Freezing one spin at a time: a lower bound for a nine-site piece of the triangular lattice in the Hubbard model

The sites, with one orbital each, lie on a triangular grid:

 1   2   3   4
   5   6   7
     8   9

The 16 nearest-neighbour bonds are 1–2–3–4, 5–6–7, 8–9, 1–5, 2–5, 2–6, 3–6, 3–7, 4–7, 5–8, 6–8, 6–9 and 7–9. The Hamiltonian is H = −t Σ hᵢⱼ + U Σ nᵢ↑nᵢ↓, where hᵢⱼ = Σσ (c†ᵢσ cⱼσ + h.c.) hops along a bond. Here t = 1 and U = 8, so energies are in units of t.

We bound E₀, the lowest energy of this finite lattice model with eight electrons, from below using only 9×9 matrices.

Bounds are rounded outwards (lower ones down, upper ones up), unless marked “about”. Gaps and percentages come from the printed numbers.

The one-electron levels are −3.900, −1.879, −1.330, 0.179, 0.347, 1.114, 1.532, 1.937 and 2, so eight free electrons close a shell below a gap of 0.168. Minimizing the one-body part and the interaction separately gives about −13.86. From above, the best determinant found, with Sᶻ = 1, gives −5.181 and a Lanczos vector of spin 0 over 15,876 determinants gives E₀ ≤ −6.587, a correlation energy of 1.406.

Every multiplet has a state with four electrons of each spin. Write H = H↑ + H↓, where H↑ has the up spins' one-body terms and half of the interaction. The down electrons don't move in H↑ (a Falicov–Kimball model), so its minimum is found by freezing them on four sites, raising those by 4, and filling the lowest four levels. H↓ has the same minimum. There are 126 patterns, in 66 symmetry classes, and all were bounded in interval arithmetic in <0.01 s. These are the lowest eight and the highest two. A bond is cut if just one of its ends holds a frozen electron.

frozen on | equivalent patterns | bonds cut | moving electrons there | energy ≥
{1, 6, 7, 8} | 2 | 11 | 0.37 | −3.7684
{1, 2, 7, 8} | 2 | 11 | 0.32 | −3.7498
{2, 4, 7, 8} | 2 | 11 | 0.32 | −3.7498
{1, 3, 5, 6} | 2 | 10 | 0.37 | −3.7251
{2, 5, 7, 8} | 2 | 11 | 0.36 | −3.6909
{2, 4, 5, 6} | 2 | 10 | 0.39 | −3.6785
{3, 5, 7, 8} | 2 | 11 | 0.35 | −3.6758
{1, 4, 6, 8} | 2 | 11 | 0.31 | −3.6463
{1, 2, 4, 5} | 2 | 6 | 0.33 | −2.9233
{1, 2, 5, 8} | 2 | 5 | 0.36 | −2.8608

With {1, 6, 7, 8} frozen, the filled levels are −2.624, −1.087, −0.586 and 0.529, and the next is 1.501. No pattern cuts more than its 11 bonds. Before rounding, the filled levels add up to the table's first energy, so E₀ ≥ 2×(−3.7684) = −7.5368. That closes 87% of the distance from −13.86 to the upper bound and leaves 68% of the correlation energy.

Nothing yet makes the frozen and the moving electrons share one density, as the two spins do at Sᶻ = 0 in any multiplet. Adding Σ wᵢ(nᵢ↑ − nᵢ↓) to H↑ and subtracting it from H↓ leaves H unchanged, and keeps the halves mirror images. A moving electron now pays wᵢ and a frozen one −wᵢ. The table gives mean densities per spin and site for the pattern above, each rounded on its own, and tuned values of w, with w₁ = 0.

equivalent sites | frozen | moving | trial state | w
1, 4 | 1/2 | 0.43 | 0.48 | 0
2, 3 | 0 | 0.60 | 0.43 | 0.08
5, 7 | 1/2 | 0.45 | 0.46 | −0.06
6 | 1 | 0.12 | 0.38 | 0.07
8, 9 | 1/2 | 0.46 | 0.44 | 0.03

lowest patterns now | bonds cut | filled levels' sum ≥ | Σw over the pattern | energy ≥
{1, 3, 5, 6} | 10 | −3.6455 | 0.09 | −3.7355
{1, 6, 7, 8} | 11 | −3.6910 | 0.04 | −3.7310
{1, 2, 7, 8} | 11 | −3.6801 | 0.05 | −3.7301
{2, 4, 6, 8} | 11 | −3.5487 | 0.18 | −3.7287
{1, 3, 6, 8} | 11 | −3.5478 | 0.18 | −3.7278
{2, 3, 8, 9} | 10 | −3.5003 | 0.22 | −3.7203

So E₀ ≥ 2×(−3.7355) = −7.4710, and the gap shrinks by 7%, to 63% of the correlation energy. For other U and electron numbers N the same steps give:

U | N | a lowest pattern at w = 0 | bonds cut | E₀ ≥ | with tuned w | E₀ ≤ (determinant)
−4 | 8 | {1, 2, 7, 8} | 11 | −24.028 | −23.949 | −22.087
0.5 | 8 | {5, 7, 8, 9} | 8 | −13.121 | −13.067 | −12.953
2 | 8 | {2, 4, 5, 6} | 10 | −11.300 | −11.234 | −10.461
4 | 8 | {1, 6, 7, 8} | 11 | −9.576 | −9.426 | −7.605
16 | 8 | {1, 2, 7, 8} | 11 | −5.967 | −5.849 | −3.574
8 | 2 | {1} | 2 | −7.676 | −7.195 | −6.703
8 | 4 | {8, 9} | 4 | −10.738 | −10.071 | −8.574
8 | 6 | {1, 4, 6} | 10 | −10.865 | −10.363 | −7.816
8 | 10 | {2, 3, 5, 6, 7} | 8 | −0.147 | 0.761 | 3.210
8 | 12 | {1, 2, 3, 5, 6, 8} | 5 | 14.596 | 15.333 | 16.892
8 | 14 | {2, 3, 5, 6, 7, 8, 9} | 4 | 32.547 | 32.865 | 33.418